Lower bounds from smaller clusters, for a trion on a neutral donor with hole mass 1.25 and electron mass 1 in a plane

Five point charges move in a continuous plane, with H = Σ pᵢ²/2mᵢ + Σᵢ<ⱼ qᵢqⱼ/rᵢⱼ and ħ = 1. Particles 1 to 5 have charges +1, +1, −1, −1, −1 and masses ∞, 1.25, 1, 1, 1. E is the bottom of the spectrum. No exclusion principle is imposed, as if identical particles were bosons or all had different internal states. Labels such as 13 name groups of particles. Bound E by splitting H.

Bounds are rounded outwards (lower ones down, upper ones up), with each ν in the sums over pairs rounded down. Gaps, and percentages of them, come from the printed numbers.

If H is split into pieces, E is at least the sum of their ground energies. An attraction −g/r with kinetic energy νk²/2, where the momentum k is conjugate to the separation, has the ground energy −2g²/ν. An isolated pair has ν = 1/mᵢ + 1/mⱼ:
attracting pairs | g | ν | energy alone
13, 14, 15 | 1 | 1 | −2
23, 24, 25 | 1 | 1.8 | −10/9

Drop the repulsions (12, 34, 35, 45) and divide each particle's kinetic energy equally among its attractions. Rounded down, the pairs get ν₁₃ = ν₁₄ = ν₁₅ = 0.5; ν₂₃ = ν₂₄ = ν₂₅ = 23/30, so E ≥ −2[3 × 1/0.5 + 3 × 1/(23/30)] ≥ −19.827. Better, particle 2 gives 1/3 to 23, 1/3 to 24 and 1/3 to 25; 3 gives 0.63 to 13 and 0.37 to 23; 4 gives 0.63 to 14 and 0.37 to 24; 5 gives 0.63 to 15 and 0.37 to 25. Then ν₁₃ = ν₁₄ = ν₁₅ = 0.63; ν₂₃ = ν₂₄ = ν₂₅ = 0.6366, and E ≥ −2[3 × 1/0.63 + 3 × 1/0.6366] ≥ −18.949.

Any combination Σcₙpₙ with cⱼ − cᵢ = 1 (and c₁ = 0) is conjugate to the separation of i and j. A semidefinite program picks
k₁₃ = 0.19p₂ + p₃ + 0.05p₄ + 0.05p₅, ν₁₃ = 0.742
k₁₄ = 0.19p₂ + 0.05p₃ + p₄ + 0.05p₅, ν₁₄ = 0.742
k₁₅ = 0.19p₂ + 0.05p₃ + 0.05p₄ + p₅, ν₁₅ = 0.742
k₂₃ = −0.5p₂ + 0.5p₃ − 0.09p₄ − 0.09p₅, ν₂₃ = 0.947
k₂₄ = −0.5p₂ − 0.09p₃ + 0.5p₄ − 0.09p₅, ν₂₄ = 0.947
k₂₅ = −0.5p₂ − 0.09p₃ − 0.09p₄ + 0.5p₅, ν₂₅ = 0.947
To three decimals, Σνk² is 0.791p₂² + 0.998p₃² + 0.998p₄² + 0.998p₅² + 0.007p₂·p₃ + 0.007p₂·p₄ + 0.007p₂·p₅ − 0.003p₃·p₄ − 0.003p₃·p₅ − 0.003p₄·p₅, and twice the kinetic energy is 0.8p₂² + p₃² + p₄² + p₅². Unrounded, the latter minus the former is positive semidefinite. So E ≥ −2[3 × 1/0.742 + 3 × 1/0.947] ≥ −14.423.

A triple can also keep part of a repulsion. Each takes a positive part of the kinetic form, which fixes its three ν (rounded here, with their shares of the isolated values; the rest of each is spent in triples that lack that pair). Its energy is at least inf (hφ)/φ for its Hamiltonian h and any φ > 0 (Barta). Here log φ is a polynomial of 255 terms in compactified distances, and Bernstein expansions verify the infimum. With optimized shares:
134 (and likewise 135, 145): potential −0.395/r₁₃ − 0.395/r₁₄ + 0.48/r₃₄, with ν₁₃ = 0.3299 (33%), ν₁₄ = 0.3299 (33%), ν₃₄ = 0.5329 (27%). Its pair 13 alone would have −0.9459, and the triple is above −0.9641.
234 (and likewise 235, 245): potential −0.365/r₂₃ − 0.365/r₂₄ + 0.52/r₃₄, with ν₂₃ = 0.4360 (24%), ν₂₄ = 0.4360 (24%), ν₃₄ = 0.0306 (1.5%). Its pair 23 alone would have −0.6111, and the triple is above −0.6160.
123 (and likewise 124, 125): potential −0.21/r₁₃ − 0.27/r₂₃ + (1/3)/r₁₂, with ν₁₃ = 0.2332 (23%), ν₂₃ = 0.3541 (20%), ν₁₂ = 0.0186 (2.3%). Its pair 23 alone would have −0.4117, and the triple is above −0.4160.
So E ≥ −3 × 0.9641 − 3 × 0.6160 − 3 × 0.4160 ≥ −5.989.

From above, 300 correlated Gaussians give E ≤ −3.885, in ball arithmetic. Relative to that energy:
pieces | E ≥ | gap | seconds
pairs, equal shares | −19.827 | 410% | –
pairs, tuned shares | −18.949 | 388% | –
pairs, mixed momenta | −14.423 | 271% | 0.03
triples | −5.989 | 54% | 57
Thus −5.989 ≤ E ≤ −3.885, from the row for triples. Triples close 80% of the gap that pairs leave.

The rest is uncertified. The triples' own trial energies add up to −5.917, so up to about 3.4% of their gap comes from bounding them, and the rest from the splitting. With the repulsions dropped, the best triples would give about −13.5. In the Gaussian state the repulsion is 1.46 (12) and 3.48 (34, 35, 45), or 47% of the pairs' gap of 10.538. Each triple's mean in that state exceeds its bound. The last column is the loss, relative to |E|, of the best splitting without that triple and its copies.
triple | mean | excess, over all copies | loss without it
134 (×3) | −0.7718 | 0.5769 | 56%
234 (×3) | −0.2986 | 0.9522 | 47%
123 (×3) | −0.2247 | 0.5739 | 37%

The relaxations' optimal ⟨1/r⟩, beside the Gaussian state's:
pairs | coupling | pairs' optimum | triples' optimum | Gaussians
12 | +1 | dropped | 0.96 | 1.46
13, 14, 15 | −1 | 5.39 | 2.8 | 2.50
23, 24, 25 | −1 | 4.22 | 2.1 | 1.74
34, 35, 45 | +1 | dropped | 0.58 | 1.16